8 to 81 fermions held together by a power-law potential in two dimensions

N identical fermions move in the two-dimensional continuum at zero total momentum, with H = Σpᵢ²/2m + Σv(rᵢⱼ) over all pairs and v(r) = r⁴. Units are ħ = m = 1. They have four spin states. Bound the bottom E of the spectrum when these hold 2 + 2 + 2 + 2, 5 + 5 + 4 + 4, 9 + 9 + 9 + 9 or 21 + 20 + 20 + 20 particles.

Bounds are rounded outwards (lower ones down, upper ones up), with each boson energy in the summary rounded up. Gaps come from the printed numbers.

Pairs. At zero total momentum H is the sum over pairs of ap² + v with a = 2/N (Hall–Post), so an even pair is above that operator's lowest even level, and an odd pair above its lowest odd one. Even pairs outnumber odd ones by at most Σ(column − row) over the Young diagram whose columns are the spin populations.
Stars. H is also half the sum, over each choice of a central particle, of the others moving independently around it in ap² + v with a = 1/(N − 1) (Lévy-Leblond). They must fill its levels by Pauli's rule. Let Fₙ be the sum of the lowest n states; labels such as 1p count the levels within a partial wave. A spin state with n particles then contributes [(N − n)Fₙ + nFₙ₋₁]/2.
Upper bounds come from determinants of oscillator orbitals, the lowest being exp(−r²/2s), filled in the order x, y, xx, xy, …. With Q quanta, their internal kinetic energy is (Q + (N − 1))/2s, and their potential energy is a sum of Talmi integrals Iₖ, the means of v in the densities r²ᵏ exp(−r²/2s). As v is convex in r², any tangent α + λr² lies below it, and that solvable problem bounds E from the same side (envelope theory).

N = 2 + 2 + 2 + 2. At a = 1/4 the even and odd levels are at least 0.930 and 2.140. The diagram gives 8, so at least 10 of the 28 pairs are odd, and E ≥ 18 × 0.930 + 10 × 2.140 ≥ 38.14. At a = 1/7 the lowest states are at or above 0.640 (1s) and 1.474 (1p ×2), so E ≥ 12 F₂ + 4 F₁ = 12 × 2.114 + 4 × 0.640 ≥ 27.92. The determinant has Q = 4 and ⟨H⟩ = 5.5/s + (33/2)I₀ + 7I₁ + (9/2)I₂. At s = 0.175, I₀, I₁, … ≈ 0.2450, 0.7350, 1.470, so ⟨H⟩ ≈ 31.429 + 15.803 and E ≤ 47.24. The tangent at r = 0.823 has α ≈ −0.45877 and λ ≈ 1.3547, so E ≥ 28α + 11√(16λ) ≥ 38.36.

N = 5 + 5 + 4 + 4. At a = 1/9 the even and odd levels are at least 0.541 and 1.246. The diagram gives −7, so at least 80 of the 153 pairs are odd, and E ≥ 73 × 0.541 + 80 × 1.246 ≥ 139.1. At a = 1/17 the lowest states are at or above 0.354 (1s), 0.815 (1p ×2) and 1.350 (1d ×2), so E ≥ 13 F₅ + 19 F₄ + 4 F₃ = 13 × 4.684 + 19 × 3.334 + 4 × 1.984 ≥ 132.1. The determinant has Q = 20 and ⟨H⟩ = 18.5/s + (1719/32)I₀ + (477/8)I₁ + (189/16)I₂ + (117/8)I₃ + (423/32)I₄. At s = 0.121, I₀, I₁, … ≈ 0.1171, 0.3514, 0.7028, 1.171, 1.757, so ⟨H⟩ ≈ 152.9 + 75.9 and E ≤ 228.8. The tangent at r = 0.801 has α ≈ −0.4117 and λ ≈ 1.283, so E ≥ 153α + 37√(36λ) ≥ 188.4.

N = 9 + 9 + 9 + 9. At a = 1/18 the even and odd levels are at least 0.3413 and 0.7853. The diagram gives −90, so at least 360 of the 630 pairs are odd, and E ≥ 270 × 0.3413 + 360 × 0.7853 ≥ 374.8. At a = 1/35 the lowest states are at or above 0.2191 (1s), 0.5041 (1p ×2), 0.8344 (1d ×2), 0.8906 (2s), 1.2003 (1f ×2) and 1.2907 (2p ×2), so E ≥ 54 F₉ + 18 F₈ = 54 × 7.4780 + 18 × 6.1873 ≥ 515.1. The determinant has Q = 68 and ⟨H⟩ ≈ 51.5/s + 38220 s². At s = 0.0877, ⟨H⟩ ≈ 587.2 + 294.0 and E ≤ 881.2. The tangent at r = 0.789 has α ≈ −0.3875 and λ ≈ 1.245, so E ≥ 630α + 103√(72λ) ≥ 731.0.

N = 21 + 20 + 20 + 20. At a = 2/81 the even and odd levels are at least 0.1988 and 0.4573. The diagram gives −660, so at least 1950 of the 3240 pairs are odd, and E ≥ 1290 × 0.1988 + 1950 × 0.4573 ≥ 1148. At a = 1/80 the lowest states are at or above 0.1262 (1s), 0.2905 (1p ×2), 0.4808 (1d ×2), 0.5132 (2s), 0.6917 (1f ×2), 0.7438 (2p ×2), 0.9198 (1g ×2), 0.9862 (2d ×2), 1.0090 (3s), 1.1628 (1h ×2), 1.2404 (2f ×2) and 1.2805 (3p ×2), so E ≥ 30 F₂₁ + 102 F₂₀ + 30 F₁₉ = 30 × 17.2414 + 102 × 15.9609 + 30 × 14.6804 ≥ 2585. The determinant has Q = 265 and ⟨H⟩ ≈ 172.5/s + (4.207×10⁵) s². At s = 0.059, ⟨H⟩ ≈ 2923.7 + 1464.5 and E ≤ 4389. The tangent at r = 0.783 has α ≈ −0.3759 and λ ≈ 1.226, so E ≥ 3240α + 345√(162λ) ≥ 3644.

Summary. The first bound puts every pair in the even level. The gap is between the best lower bound and the upper one, relative to the trial state's kinetic energy.
N | no Pauli rule | parity | stars | envelope | upper bound | gap
2 + 2 + 2 + 2 | 26.04 | 38.14 | 27.92 | 38.36 | 47.24 | 28% (envelope)
5 + 5 + 4 + 4 | 82.7 | 139.1 | 132.1 | 188.4 | 228.8 | 26% (envelope)
9 + 9 + 9 + 9 | 215.0 | 374.8 | 515.1 | 731.0 | 881.2 | 26% (envelope)
21 + 20 + 20 + 20 | 644 | 1148 | 2585 | 3644 | 4389 | 25% (envelope)
Subtracting the energy of a Gaussian state of as many bosons proves that antisymmetry costs at least 38.36 − 26.46 = 11.90 for N = 8, 188.4 − 84.2 = 104.2 for N = 18, 731.0 − 218.5 = 512.5 for N = 36 and 3644 − 655 = 2989 for N = 81.